Gap of a frustration-free condensate with 3 modes

N bosons with annihilators a, b, c have the Hamiltonian H/N, where H = B₁†B₁ + B₂†B₂ and
B₁ = a² − 4c²
B₂ = ab − b²
Bound the least nonzero level Δ as N → ∞.

All bounds are rounded outwards (lower ones down, upper ones up). The percentage width comes from the printed bounds.

H is a sum of positive terms hᵢⱼ, one for each pair of particles. On monomials in the creation operators it acts by differentiation, and is an integer matrix. Two particles: H = [[2,−8], [−8,32]] on a²,c²; H = [[1,−2], [−1,2]] on ab,b²; and H = 0 on any other pair. So a pair term has norm 34.

Upper bounds. A condensate φ on which every B vanishes has zero energy. Move one boson to an eigenvector of the weighted sum of ∇B∇Bᵀ/|φ|². That state is an eigenstate of H/N up to an error of order 1/√N, so each nonzero eigenvalue x is at least Δ. For example, by amplitudes a:b:c,
2:0:1 has [[16,0,−32], [0,4,0], [−32,0,64]]/5, x(5x − 4)(x − 16) = 0, so Δ ≤ 4/5.
2:2:1 has [[20,−4,−32], [−4,4,0], [−32,0,64]]/9, x(9x² − 88x + 64) = 0, so Δ ≤ (44 − 4√85)/9 ≤ 0.7914.

Lower bounds. H² sums products of pair terms that coincide (≥ 0), share one particle (T) or are disjoint (R ≥ 0). If T + tR ≥ κH for n particles and some fixed t, averaging over the n-subsets of N particles gives T + tR(n − 3)/(N − 3) ≥ κH(N − 2)/(n − 2). For large N the left side is at most H², so Δ ≥ κ/(n − 2). For n = 3, κ is the least generalized eigenvalue away from the zero mode. On the classes of connected states on which H acts:
a³,ac²: H = [[6,−8], [−24,32]], T = [[24,−32], [−96,128]], κ = 4
a²b,ab²,b³,bc²: H = [[4,−2,0,−8], [−2,4,−6,0], [0,−2,6,0], [−8,0,0,32]], T = [[10,−10,12,−16], [−10,20,−42,16], [4,−14,30,0], [−16,16,0,0]], κ³ − 6κ² − 3κ + 20 = 0, κ = −1.805
a²c,c³: H = [[2,−24], [−8,96]], T = [[128,−1536], [−512,6144]], κ = 64
abc,b²c: H = [[1,−2], [−1,2]], T = [[0,0], [0,0]], κ = 0
That proves nothing.
For n = 4, t = 1, κ is the least generalized eigenvalue away from the zero mode. On the classes of connected states on which H acts:
a⁴,a²c²,c⁴: H = [[12,−8,0], [−48,34,−48], [0,−8,192]], T + R = [[120,−96,384], [−576,768,−9216], [384,−1536,30720]], κ² − 170κ + 1536 = 0, κ = 85 − √5689
a³b,a²b²,ab³,abc²,b⁴,b²c²: H = [[9,−2,0,−8,0,0], [−3,8,−6,0,0,−8], [0,−4,9,0,−12,0], [−24,0,0,33,0,−2], [0,0,−3,0,12,0], [0,−8,0,−1,0,34]], T + R = [[66,−28,12,−64,0,32], [−42,72,−84,32,72,−64], [12,−56,114,0,−216,32], [−192,64,0,192,0,−128], [0,12,−54,0,144,0], [48,−64,48,−64,0,128]], 37κ⁵ − 1129κ⁴ + 10872κ³ − 33604κ² − 8448κ + 110592 = 0, κ = −1.527
a³c,ac³: H = [[6,−24], [−24,96]], T + R = [[408,−1632], [−1632,6528]], κ = 68
a²bc,ab²c,b³c,bc³: H = [[4,−2,0,−24], [−2,4,−6,0], [0,−2,6,0], [−8,0,0,96]], T + R = [[138,−10,12,−1584], [−10,20,−42,48], [4,−14,30,0], [−528,16,0,6144]], κ³ − 70κ² + 381κ − 44 = 0, κ = 0.1180
That proves nothing.

Lower bounds on Δ as n grows. Knabe's version uses only the n-particle gap ε and the pair term's norm, and the other columns are κ/(n − 2):
n | largest matrix | gap ε of H ≥ | Knabe (ε − 34)/(n − 2) | t = 0 | t = 1 | t = 100 | seconds
3 | 4 | 3 | none | fails (≈ −1.8) | fails (≈ −1.8) | fails (≈ −1.8) | 0.01
4 | 6 | 3.135 | none | fails (≈ −0.96) | fails (≈ −0.76) | fails (≈ −0.58) | 0.01
5 | 9 | 3.326 | none | fails (≈ −0.59) | fails (≈ −0.40) | none | 0.01
7 | 16 | 3.84 | none | fails (≈ −0.25) | fails (≈ −0.063) | 0.404 | 0.02
10 | 30 | 4.974 | none | fails (≈ −0.031) | 0.165 | 0.617 | 0.03
15 | 64 | 7.75 | none | 0.0705 | 0.342 | 0.749 | 0.07
25 | 169 | 15.68 | none | 0.0999 | 0.542 | 0.7872 | 0.2

So 0.7872 ≤ Δ ≤ 0.7914, a width of 0.53% of the upper bound. A worst state (uncertified) at n = 25, t = 100 has mean composition 46:43:11%, against 44:44:11% (100% in all before rounding) for the best condensate above.